Two-photon Rabi model: which of two sectors lies lower

A doublet (σz = ±1, σ₊ = σ₋† = |↑⟩⟨↓|) couples to an untruncated oscillator a. In units of a's quantum,
H = a†a + 1.5σz + 0.4(a² + a†²)(σ₊ + σ₋).
E₁ is the lowest energy among the states that H connects to |0,↓⟩ (no quanta), and E₂ the same for |1,↓⟩. Enclose E₂ − E₁.

Bounds are rounded outwards (lower ones down, upper ones up), and pivots are rounded down. Gaps come from the printed numbers.

First sector. a²σ₊ annihilates |0,↓⟩, and a†²σ₊ and a†²σ₋ alternately generate |0,↓⟩, |2,↑⟩, |4,↓⟩, |6,↑⟩, |8,↓⟩, …. In this chain d(n) = ⟨n|H|n⟩ and β(n) = ⟨n−1|H|n⟩², counting sites from 0.
|4j,↓⟩: d(2j) = 4j − 1.5, β(2j) = 0.16(4j)(4j−1).
|4j+2,↑⟩: d(2j+1) = (4j+2) + 1.5 = 4j + 3.5, β(2j+1) = 0.16(4j+2)(4j+1).
Thus d = −1.5, 3.5, 2.5, 7.5, 6.5, 11.5, 10.5, 15.5, … and β = 0, 0.32, 1.92, 4.8, 8.96, 14.4, 21.12, 29.12, ….

Second sector. a²σ₊ annihilates |1,↓⟩, and a†²σ₊ and a†²σ₋ alternately generate |1,↓⟩, |3,↑⟩, |5,↓⟩, |7,↑⟩, |9,↓⟩, ….
|4j+1,↓⟩: d(2j) = (4j+1) − 1.5 = 4j − 0.5, β(2j) = 0.16(4j+1)(4j).
|4j+3,↑⟩: d(2j+1) = (4j+3) + 1.5 = 4j + 4.5, β(2j+1) = 0.16(4j+3)(4j+2).
Thus d = −0.5, 4.5, 3.5, 8.5, 7.5, 12.5, 11.5, 16.5, … and β = 0, 0.96, 3.2, 6.72, 11.52, 17.6, 24.96, 33.6, ….

In the first sector, ψ = (50, −6, 2, −1) has Σψ² = 2541 and Σdψ² = −3750 + 126 + 10 + 7.5 = −3606.5, and the links subtract 2(300√0.32 + 12√1.92 + 2√4.8) ≥ 381.4, so ⟨H⟩ ≤ (−3606.5 − 381.4)/2541 ≤ −1.569. For any weight q > 0, a link can lower the energy by at most qψ(n)² + (β/q)ψ(n−1)², by a completed square. So H ≥ diag R, with R(n) = d(n) − q(n) − β(n+1)/q(n+1) and q(0) = 0. In the second sector, q(2j) = 0.625(4j+1) and q(2j+1) = 0.625(4j+3) give, for n ≥ 1,
R(2j) = 4j − 0.5 − 0.625(4j+1) − 0.256(4j+2) = 0.476j − 1.637,
R(2j+1) = 4j + 4.5 − 0.625(4j+3) − 0.256(4j+4) = 0.476j + 1.601.
Beyond site 3, R(n) ≥ R(4) = −0.685 ≥ x = −0.727, so there the pivots of H − x, eliminated inwards by p(n) = d(n) − x − β(n+1)/p(n+1), are at least q(n). From q(4) = 5.625, rounding down:
p(3): 9.227 − 11.52/5.625 → 7.179
p(2): 4.227 − 6.72/7.179 → 3.29
p(1): 5.227 − 3.2/3.29 → 4.254
p(0): 0.227 − 0.96/4.254 → 0.001
All are positive, so E₂ ≥ −0.727 > −1.569 ≥ E₁.

Conversely, for E₂, ψ = (50, −11, 6, −2) has Σψ² = 2661 and Σdψ² = −1250 + 544.5 + 126 + 34 = −545.5, and the links subtract 2(550√0.96 + 66√3.2 + 12√6.72) ≥ 1376.1, so ⟨H⟩ ≤ (−545.5 − 1376.1)/2661 ≤ −0.722. For E₁, q(2j) = 0.64(4j) and q(2j+1) = 0.64(4j+2) give
R(2j) = 4j − 1.5 − 0.64(4j) − 0.25(4j+1) = 0.44j − 1.75,
R(2j+1) = 4j + 3.5 − 0.64(4j+2) − 0.25(4j+3) = 0.44j + 1.47.
Beyond site 3, R(n) ≥ R(4) = −0.87 ≥ x = −1.572, and from q(4) = 5.12:
p(3): 9.072 − 8.96/5.12 → 7.322
p(2): 4.072 − 4.8/7.322 → 3.416
p(1): 5.072 − 1.92/3.416 → 4.509
p(0): 0.072 − 0.32/4.509 → 0.001
Hence 0.842 ≤ E₂ − E₁ ≤ −0.722 + 1.572 = 0.85.

With more digits, and the two gaps' sum relative to the splitting of about 0.846:
last site kept | E₁ | E₂ | both gaps/splitting | decided | time
1 | [−1.575, −1.563] | [−1.17, −0.68] | 0.59 | yes | 7 ms
2 | [−1.5729, −1.5695] | [−0.737, −0.715] | 0.030 | yes | 7 ms
3 | [−1.57098, −1.57066] | [−0.7258, −0.7228] | 0.0039 | yes | 7 ms
4 | [−1.570926, −1.570840] | [−0.7257, −0.7246] | 0.0014 | yes | 8 ms
6 | [−1.5708835, −1.5708804] | [−0.725215, −0.725155] | 7.5e-5 | yes | 8 ms
So 0.845665 ≤ E₂ − E₁ ≤ 0.845729 from the last row, against 1 without the coupling. The last row's upper states have ⟨a†a⟩ ≈ 0.0423 and ⟨σz⟩ ≈ −0.969, against ⟨a†a⟩ ≈ 1.17 and ⟨σz⟩ ≈ −0.898 (uncertified).

With the couplings scaled by λ:
λ | E₂ − E₁
0.25 | [0.991, 0.992]
0.5 | [0.966, 0.967]
0.75 | [0.921, 0.922]
1 | [0.845, 0.846]